A characteristic polynomial for the quantum dimer model on an open ladder of four rungs

The bonds ⟨ij⟩ are 1–2, 1–3, 2–4, 3–4, 3–5, 4–6, 5–6, 5–7, 6–8, 7–8. The states are the coverings of all sites by disjoint bonds. Each way of re-pairing two dimers has amplitude −t, and adds v to the energy of the covering that allows it. Enclose the lowest eigenvalue E₀ for
  (a) t = 1; v = 3
  (b) t = 1; v = 5
  (c) t = 2; v = 3
  (d) t = 3; v = −4

Bounds are rounded outwards (lower ones down, upper ones up). Percentages come from the rounded numbers as printed.

(a) No off-diagonal element is positive, so by Perron–Frobenius some ground state is nonnegative and has every symmetry. Up to the site permutations (1 2)(3 4)(5 6)(7 8) and (1 7)(2 8)(3 5)(4 6), the amplitudes (with their weights) are ψ₁ on [1–2 3–4 5–6 7–8] (1), ψ₂ on [1–2 3–4 5–7 6–8] (2), ψ₃ on [1–2 3–5 4–6 7–8] (1), ψ₄ on [1–3 2–4 5–7 6–8] (1). The weight w counts the configurations that share an amplitude. H is symmetric for the squared norm Σ wψ², and ⟨H⟩ = Σ wψ(Hψ)/Σ wψ². On the amplitudes, H acts as
  (Hψ)₁ = 9ψ₁ − 2ψ₂ − ψ₃
  (Hψ)₂ = −ψ₁ + 6ψ₂ − ψ₄
  (Hψ)₃ = −ψ₁ + 3ψ₃
  (Hψ)₄ = −2ψ₂ + 6ψ₄
The sums of the principal minors, size by size, are 9 + 6 + 3 + 6 = 24; 52 + 26 + 54 + 18 + 34 + 18 = 202; 150 + 294 + 156 + 102 = 702; 848. So q(x) = det(x − H) = x⁴ − 24x³ + 202x² − 702x + 848.

Expand about a whole number just below the spectrum: q(2 + u) = u⁴ − 16u³ + 82u² − 150u + 76. The roots u are real because H is Hermitian, and positive because the signs alternate. With cₖ the coefficient of uᵏ, Σ 1/u = −c₁/c₀ and Σ 1/u² = (c₁² − 2c₀c₂)/c₀², and each sum exceeds the term of the lowest root. Σ 1/u = 75/38 gives E₀ ≥ 2.5066 (Newton's step), and Σ 1/u² = (150² − 2·76·82)/76² gives E₀ ≥ 2 + 76/√10036 ≥ 2.7586. The quotient of the sums is a weighted mean of the roots, so E₀ ≤ 2 + 150·76/10036 ≤ 3.1360. The trial state ψ = (2, 1, 12, 1) has Hψ = (4, 3, 34, 4) and ⟨H⟩ = (8 + 6 + 408 + 4)/(4 + 2 + 144 + 1) = 426/151 ≤ 2.8212.

Hence 2.7586 ≤ E₀ ≤ 2.8212, a gap of 35% of the trial energy's depth below the best unsymmetrized configuration (at 3). Numerically (uncertified) E₀ ≈ 2.8149, so the lower bound has 90% of the slack.

(b) Now
  (Hψ)₁ = 15ψ₁ − 2ψ₂ − ψ₃
  (Hψ)₂ = −ψ₁ + 10ψ₂ − ψ₄
  (Hψ)₃ = −ψ₁ + 5ψ₃
  (Hψ)₄ = −2ψ₂ + 10ψ₄
The minors add to 15 + 10 + 5 + 10 = 40; 148 + 74 + 150 + 50 + 98 + 50 = 570; 730 + 1450 + 740 + 490 = 3410; 7152. So q(x) = x⁴ − 40x³ + 570x² − 3410x + 7152.

Now q(4 + u) = u⁴ − 24u³ + 186u² − 514u + 328. Σ 1/u = 257/164 gives E₀ ≥ 4.6381, and Σ 1/u² = (514² − 2·328·186)/328² gives E₀ ≥ 4 + 328/√142180 ≥ 4.8698. Their quotient gives E₀ ≤ 4 + 514·328/142180 ≤ 5.1858. The trial state ψ = (1, 0, 10, 0) has Hψ = (5, −1, 49, 0) and ⟨H⟩ = (5 + 490)/(1 + 100) = 495/101 ≤ 4.9010.

Hence 4.8698 ≤ E₀ ≤ 4.9010, a gap of 32% of the trial energy's depth below the best unsymmetrized configuration (at 5). Numerically E₀ ≈ 4.8967, so the lower bound has 86% of the slack.

(c) Now
  (Hψ)₁ = 9ψ₁ − 4ψ₂ − 2ψ₃
  (Hψ)₂ = −2ψ₁ + 6ψ₂ − 2ψ₄
  (Hψ)₃ = −2ψ₁ + 3ψ₃
  (Hψ)₄ = −4ψ₂ + 6ψ₄
The minors add to 9 + 6 + 3 + 6 = 24; 46 + 23 + 54 + 18 + 28 + 18 = 187; 114 + 204 + 138 + 84 = 540; 500. So q(x) = x⁴ − 24x³ + 187x² − 540x + 500.

Now q(1 + u) = u⁴ − 20u³ + 121u² − 234u + 124. Σ 1/u = 117/62 gives E₀ ≥ 1.5299, and Σ 1/u² = (234² − 2·124·121)/124² gives E₀ ≥ 1 + 124/√24748 ≥ 1.7882. Their quotient gives E₀ ≤ 1 + 234·124/24748 ≤ 2.1725. The trial state ψ = (7, 6, 12, 6) has Hψ = (15, 10, 22, 12) and ⟨H⟩ = (105 + 120 + 264 + 72)/(49 + 72 + 144 + 36) = 561/301 ≤ 1.8638.

Hence 1.7882 ≤ E₀ ≤ 1.8638, a gap of 6.7% of the trial energy's depth below the best unsymmetrized configuration (at 3). Numerically E₀ ≈ 1.8611, so the lower bound has 96% of the slack.

(d) Now
  (Hψ)₁ = −12ψ₁ − 6ψ₂ − 3ψ₃
  (Hψ)₂ = −3ψ₁ − 8ψ₂ − 3ψ₄
  (Hψ)₃ = −3ψ₁ − 4ψ₃
  (Hψ)₄ = −6ψ₂ − 8ψ₄
The minors add to −12 − 8 − 4 − 8 = −32; 78 + 39 + 96 + 32 + 46 + 32 = 323; −240 − 408 − 312 − 184 = −1144; 1218. So q(x) = x⁴ + 32x³ + 323x² + 1144x + 1218.

Now q(−16 + u) = u⁴ − 32u³ + 323u² − 1000u + 66. Σ 1/u = 500/33 gives E₀ ≥ −15.9340, and Σ 1/u² = (1000² − 2·66·323)/66² gives E₀ ≥ −16 + 66/√957364 ≥ −15.9326. Their quotient gives E₀ ≤ −16 + 1000·66/957364 ≤ −15.9310. The trial state ψ = (8, 4, 2, 3) has Hψ = (−126, −65, −32, −48) and ⟨H⟩ = (−1008 − 520 − 64 − 144)/(64 + 32 + 4 + 9) = −1736/109 ≤ −15.9266.

Hence −15.9326 ≤ E₀ ≤ −15.9310, a gap of 0.041% of the upper bound's depth below the best unsymmetrized configuration (at −12). Numerically E₀ ≈ −15.93254, so the upper bound has 96% of the slack.